Sum-rule bounds on the polarizability of HOS⁺

HOS⁺ lies in the yz plane, with z pointing from O to S and H on the +y side. It has O–H = 1.00 Å, O–S = 1.55 Å and ∠HOS = 116°. Ĥ is the Coulomb Hamiltonian of 8 electrons (16 more are frozen) in 8 orbitals: 8a′² 9a′² 2a″² 10a′² of Hartree–Fock (RHF) in aug-cc-pVDZ, and the 4 virtual combinations spanning their coupled response to an electric field along y. Its rounded integrals define a finite-basis problem, not the continuum one. Energies are in Eh, with totals counted from E(RHF) = −472.569 Eh. The Fock levels are 8a′ −1.024 (59% on O), 9a′ −0.923 (57% on O), 2a″ −0.890 (81% on O), 10a′ −0.693 (88% on S), v₁ −0.011, v₂ 0.096, v₃ 0.179 and v₄ 0.231. Percentages are uncertified weights of orbitals on atoms and, below, of vectors in excitations i → a of the RHF determinant (only the largest are listed).

ψ is the lowest of 924 ¹A′ states (in Cs). An excited state n, at ω above it, has strength s = |⟨n|Y|ψ⟩|², where Y sums the electrons' coordinates. Bound α_yy = 2Σs/ω in atomic units, from the sums m_k = Σsωᵏ, which are expectation values in ψ, and a sharp floor under ω. Bounds are rounded outwards. Widths are taken from the printed bounds; other table entries, intermediate steps and diagnostics use unrounded values.

Y takes ψ into 923 excited ¹A′ states, as 27% 10a′ → v₂, 20% 8a′ → v₁ and 14% 2a″ → v₃. The lowest (97% 10a′ → v₁) has ω ≥ Δ = 0.412. Both ψ and Δ come from an untimed diagonalization, and are then verified. The sums are m₀ = 5.09025, m₁ = 3.56749, m₂ = 2.62791 and m₃ = 2.02793. Putting every ω at Δ gives Unsöld's α_yy ≤ 2m₀/Δ = 10.180/0.412 ≈ 24.8. The mean is a₁ = m₁/m₀ = 0.70085, so by convexity α_yy ≥ 10.180/0.70085 ≈ 14.5. With the variance b₁² = m₂/m₀ − a₁² ≈ 0.02507, the worst case is a 2×2 matrix with elements a₁, b₁ and a* that has one level at Δ. That needs a* = 0.412 + 0.02507/(0.70085 − 0.412) ≈ 0.4988, so α_yy ≤ 10.180/(0.70085 − 0.02507/0.4988) ≈ 15.7. From m₃ the true element is a₂ ≈ 0.7578, and 10.180/(0.70085 − 0.02507/0.7578) ≈ 15.24 is a lower bound again. In general the sums through m_2k fix k Lanczos steps, and α_yy = 2m₀/(a₁ − b₁²/(a₂ − b₂²/…)). As the derivatives of 1/ω alternate in sign, this is too low when cut off after a_k (Gauss), and too high when closed by the a* that puts a pole at Δ (Radau):
k | a_k | b_k | a* | α_yy ≥ | ≤ | width/middle
1 | 0.7008 | 0.1583 | 0.4988 | 14.5 | 15.7 | 7.9%
2 | 0.7578 | 0.3898 | 0.9986 | 15.24 | 15.44 | 1.3%
3 | 1.717 | 0.6194 | 0.9460 | 15.346 | 15.384 | 0.25%
4 | 2.114 | 0.9878 | 1.248 | 15.360 | 15.371 | 0.072%
5 | 1.868 | 1.042 | 2.160 | 15.3653 | 15.3687 | 0.022%

The 5 steps take 4 ms. At k = 2, Gauss puts the rounded strengths 2.995 at 0.568 and 2.095 at 0.890, and Radau 0.878 at 0.412, 4.082 at 0.744 and 0.130 at 1.301. The uncertified spectrum's main lines are 0.390 at 0.412 (97% 10a′ → v₁), 1.28 at 0.534 (94% 10a′ → v₂) and 1.77 at 0.790 (60% 2a″ → v₃). Radau's pole at Δ gives 28% of its bound, and the real level 12% of α_yy. The upper side has 36% of the unrounded slack. The oscillator strengths sum to 2m₁ = 7.13, against 8 active electrons.

For comparison, coupled Hartree–Fock with all electrons and all of aug-cc-pVDZ gives α_yy = 16.0 (uncertified). At a frequency ν < 0.412, 2/ω becomes 1/(ω − ν) + 1/(ω + ν). At k = 5, the ν² coefficient of α_yy lies in [42.11, 42.39], and α_yy(ν) in:
ν | k = 1 | k = 2 | k = 5
0.12 | [14.9, 16.5] | [15.82, 16.13] | [16.0036, 16.0122]
0.25 | [16.6, 20.1] | [18.1, 19.4] | [18.754, 18.838]
0.37 | [20.1, 42.3] | [23.9, 36.9] | [27.5, 30.8]

Changing O–S from 1.55 Å, with new orbitals:
O–S | Δ | m₀ | a₁ | b₁ | α_yy at k = 1 | at k = 5
1.30 Å | 0.363 | 4.826 | 0.6998 | 0.207 | [13.7, 15.8] | [15.2200, 15.2276]
1.80 Å | 0.452 | 5.275 | 0.6889 | 0.128 | [15.31, 16.05] | [15.8570, 15.8588]

So α_yy rises at each step from 1.30 Å to 1.80 Å.